A Delsarte–Yudin test of an eigenspace embedding of the Schläfli graph as a ground state of exp(−2r²) on S⁵

N = 27 classical particles lie on the unit sphere in ℝ⁶, and r is the chord between two. The energy E sums exp(−2r²) over all 351 pairs, and E₀ is its minimum. The candidate is the vertices of the Schläfli graph, which is distance-regular with intersection array {16, 5; 1, 8}, projected on the eigenspace 4 of its adjacency matrix and normalized.

Bounds are rounded outwards (lower ones down, upper ones up).

A vertex has 16, 10 others at graph distances 1, 2. The eigenvalue equation for the inner products t_i at distance i reads 16t₁ = 4, 1 + 10t₁ + 5t₂ = 4t₁, so they are 1/4, −1/2. Their squares sum to 9/2 over all vertices, which confirms the dimension 27/(9/2) = 6.

With t = x·y = 1 − r²/2, a pair has f(t) = exp(4t − 4). The zonal polynomials of S⁵ are P₁ = t, P₂ = (6t² − 1)/5, P₃ = (8t³ − 3t)/5, P₄ = (80t⁴ − 48t² + 3)/35, P₅ = (24t⁵ − 20t³ + 3t)/7, … Decimals are calculated from unrounded values, and then rounded.
t | partners n | f | P₂ | P₃ | P₄ | P₅
−1/2 | 10 | 0.002478752 | 1/10 | 1/10 | −4/35 | 1/28
1/4 | 16 | 0.04978707 | −1/8 | −1/8 | 1/112 | 59/896
So E/N = ½ Σ n f = 0.4106903. The candidate's structure factors S_k = 1 + Σ n P_k are S₁ = 0, S₂ = 0, S₃ = 0, S₄ = 0, S₅ = 135/56, so it's a 4-design. Any configuration's S_k are sums of squares, and for h = Σ c_k P_k,
2E/N = 27c₀ − h(1) + Σ n (f − h) + Σ_(k≥1) c_k S_k.
A bound needs h ≤ f and c₁, c₂, … ≥ 0.

Equality needs h to touch f at each of the candidate's values of t, tangentially. That takes degree 3, which the design's strength covers. The divided differences of f at −1/2, −1/2, 1/4, 1/4 are
order 0: 0.002478752, 0.002478752, 0.04978707, 0.04978707
order 1: 0.009915009, 0.06307775, 0.1991483
order 2: 0.07088366, 0.1814274
order 3: 0.1473916
Newton's products expand as
t + 1/2 = 1/2 + P₁
(t + 1/2)² = 5/12 + P₁ + (5/6) P₂
(t + 1/2)²(t − 1/4) = 1/16 + (3/8) P₁ + (5/8) P₂ + (5/8) P₃
So h = 0.04618309 + 0.1360705 P₁ + 0.1511895 P₂ + 0.09211975 P₃. The slack f − h = (t + 1/2)²(t − 1/4)² f⁽⁴⁾(ξ)/24 is nonnegative, like every derivative of f.

Hence E₀/N ≥ (27c₀ − h(1))/2 ≈ (27 × 0.04618309 − 0.4255628)/2. Both slack sums vanish exactly on the candidate, so it is a ground state, and 0.410690 ≤ E₀/N ≤ 0.410691. Newton's products have no negative coefficient on P₁, P₂, …, so the proof works for every f with nonnegative derivatives: the candidate is universally optimal in Cohn and Kumar's sense.

Lower degrees give 0.20 (degree 1, contacts at −0.038) and 0.311 (degree 2, contacts at −1, 0.1).